Exactly solvable pieces for the SU(4) Heisenberg model on the stacked J₁–J₂ honeycomb lattice, J = (1, 1, 1)

SU(4) spins, each with four colours, sit on the infinite stacked J₁–J₂ honeycomb lattice (identical layers directly above each other). Its 3D cell has two sites (A1, A2), and A2(−1,0,0) is A2 shifted by (−1,0,0) cells. Each cell's eleven bonds form three symmetry classes:
class 1, J₁ = 1: A1–A2, A1–A2(−1,0,0), A1–A2(0,−1,0) (in a layer, making sheets)
class 2, J₂ = 1: A1–A1(1,0,0), A1–A1(0,1,0), A1–A1(1,−1,0), A2–A2(1,0,0), A2–A2(0,1,0), A2–A2(1,−1,0) (in a layer, making sheets)
class 3, J₃ = 1: A1–A1(0,0,1), A2–A2(0,0,1) (between layers, making chains)
H = Σ J Pᵢⱼ counts each bond once, and Pᵢⱼ swaps two sites' colours. Bound the ground-state energy per site, e.

Decimal bounds are rounded outwards (lower ones down, upper ones up). Gaps and percentages come from the printed numbers.

Let pₖ be the mean of ⟨P⟩ over class k. The classes have 3/2, 3 and 1 bonds per site, so e = (3/2)p₁ + 3p₂ + p₃. An operator inequality on a small piece, averaged over its symmetry copies, constrains p₁, p₂ and p₃ in any state. Minimizing e under such constraints gives a lower bound. A piece's sites are numbered as listed. The sum C of all swaps within a set equals Σ (column − row) over the boxes of its Young diagram, which has at most four rows, and subsets' diagrams combine by the Littlewood–Richardson rule. Diagrams are given by row lengths, in the order of the C terms.

Single bonds allow −1 ≤ p₁, p₂, p₃ ≤ 1, so e ≥ −11/2, with the optimum p = (−1, −1, −1).

Stars.
(a) On the eleven-arm star {A1, A2, A1(1,0,0), A1(−1,0,0), A1(0,1,0), A1(0,−1,0), A1(0,0,1), A1(0,0,−1), A2(−1,0,0), A2(0,−1,0), A1(1,−1,0), A1(−1,1,0)}, P₁₂+P₁₃+P₁₄+P₁₅+P₁₆+P₁₇+P₁₈+P₁₉+P₁,₁₀+P₁,₁₁+P₁,₁₂ = C(1…12) − C(2…12) has minimum −3, at [4,4,3,1] [4,4,3] (C = 2, 5), [5,3,3,1] [5,3,3] (C = 4, 7), [5,4,2,1] [5,4,2] (C = 6, 9) and others, and next −2. Its three class-1, six class-2 and two class-3 bonds give 3p₁ + 6p₂ + 2p₃ ≥ −3, which the last optimum's −11 violates.
By (a), e = (1/2)(3p₁ + 6p₂ + 2p₃) ≥ −3/2, now at p = (0, −1/2, 0).

Simplices gain nothing, as p = (0, −1/2, 0) still satisfies all 3 inequalities kept for these pieces, which aren't listed here.

Complete multipartite pieces.
(b) On the complete bipartite graph of 2 + 3 sites {A1, A1(1,0,0), A2, A1(0,1,0), A1(1,−1,0)}, P₁₃+P₁₄+P₁₅+P₂₃+P₂₄+P₂₅ = C(1…5) − C(3…5) − C(1,2) has minimum −4, at [2,1³] [2,1] [1,1] (C = −5, 0, −1), and next −3, for example at [2,1³] [1³] [2] (C = −5, −3, 1). Its bonds 1–3, 2–3 (class 1) and 1–4, 1–5, 2–4, 2–5 (class 2) give 2p₁ + 4p₂ ≥ −4, which the last optimum's −2 satisfies.
They gain nothing, as p = (0, −1/2, 0) still satisfies all 5 inequalities kept for these pieces. The others aren't listed here.

Pieces with weighted inner bonds.
(c) On the 5-site piece {A1, A1(1,0,0), A2, A1(0,1,0), A1(1,−1,0)}, 2(P₁₃+P₁₄+P₁₅+P₂₃+P₂₄+P₂₅) − P₁₂ = 2C(1…5) − 2C(3…5) − 3C(1,2) has minimum −7, at [2,1³] [2,1] [1,1] (C = −5, 0, −1), [2,1³] [1³] [2] (C = −5, −3, 1) and [2,2,1] [2,1] [2] (C = −2, 0, 1), and next −5. Its bonds 1–3, 2–3 (class 1) and 1–2, 1–4, 1–5, 2–4, 2–5 (class 2), counted with their weights, give 4p₁ + 7p₂ ≥ −7, which the last optimum's −7/2 satisfies.
They gain nothing, as p = (0, −1/2, 0) still satisfies all 89 inequalities kept for these pieces. The others aren't listed here.

Trial states give upper bounds.
A group of n sites, antisymmetrized in n colours, has P = −1 inside. Between groups of n and m sites with s colours in common, ⟨P⟩ = s/(nm).
Colour {A1, A1(−1,0,0), A2(−1,0,0)} with 1,2,3, {A2} with 4, {A1(0,1,0), A2(0,1,0), A2(−1,1,0)} with 1,2,3 and {A1(0,1,1)} with 4, and repeat by (1,0,1), (1,0,−1) and (1,−2,0). Then p₁ = (4 × (−1) + 6 × 0 + 2 × 1/3)/12 = −5/18, p₂ = (2 × (−1) + 12 × 0 + 10 × 1/3)/24 = 1/18 and p₃ = (4 × 0 + 4 × 1/3)/8 = 1/6, so e ≤ −1/12 < −0.0833.
Colour {A1, A1(−1,0,0), A2(−1,0,0), A1(−1,1,0)} with 1,2,3,4 and {A2, A1(0,1,0), A2(0,1,0), A2(−1,1,0)} with 1,2,3,4, and repeat by (1,0,1), (1,0,−1) and (1,−2,0). Then p₁ = (6 × (−1) + 6 × 1/4)/12 = −3/8, p₂ = (6 × (−1) + 18 × 1/4)/24 = −1/16 and p₃ = 1/4, so e ≤ −1/2 = −0.5.
Random colours have e = 11/8, and the second state gains 15/8 on that.

Each row keeps the pieces above it, except in the last column. Gaps run from the exact fractions above to the −1/2 of the second state, relative to that gain.
pieces added | inequalities kept for these pieces (the strongest for each left side) | e ≥ | gap | e ≥ from these and single bonds
single bonds | 6 | −5.5000 | 267% | −5.5000
stars | 22 | −1.5000 | 53% | −1.5000
simplices | 3 | −1.5000 | 53% | −5.5000
complete multipartite pieces | 5 | −1.5000 | 53% | −4.0000
pieces with weighted inner bonds | 89 | −1.5000 | 53% | −4.0000
The last column also rests on:
  for complete multipartite pieces, e = p₃ + (3/4)(2p₁ + 4p₂) ≥ −1 − 3 = −4
  for pieces with weighted inner bonds, e = (3/8)p₂ + p₃ + (3/8)(4p₁ + 7p₂) ≥ −3/8 − 1 − 21/8 = −4
Of the inequalities kept in all rows together, 116 aren't printed above, as no bound in the table needs them.

So −1.5000 ≤ e ≤ −0.5000. With e ≤ −1/2, the inequalities above force p₂ ≤ 0.667.

Varying J₂ alone also uses:
  3p₁ + 2p₃ ≥ −3, from equal weights on the five-arm star {A1, A2, A1(0,0,1), A1(0,0,−1), A2(−1,0,0), A2(0,−1,0)}
  6p₂ + 2p₃ ≥ −3, from equal weights on the eight-arm star {A1, A1(1,0,0), A1(−1,0,0), A1(0,1,0), A1(0,−1,0), A1(0,0,1), A1(0,0,−1), A1(1,−1,0), A1(−1,1,0)}
  3p₁ + 6p₂ ≥ −3, from equal weights on the nine-arm star {A1, A2, A1(1,0,0), A1(−1,0,0), A1(0,1,0), A1(0,−1,0), A2(−1,0,0), A2(0,−1,0), A1(1,−1,0), A1(−1,1,0)}
The bound is then a broken line:
J₂ | optimal p | e ≥
0 to 1 | (−2/3, 0, −1/2) | −3/2
1 to 2 | (0, −1/2, 0) | −(3/2)J₂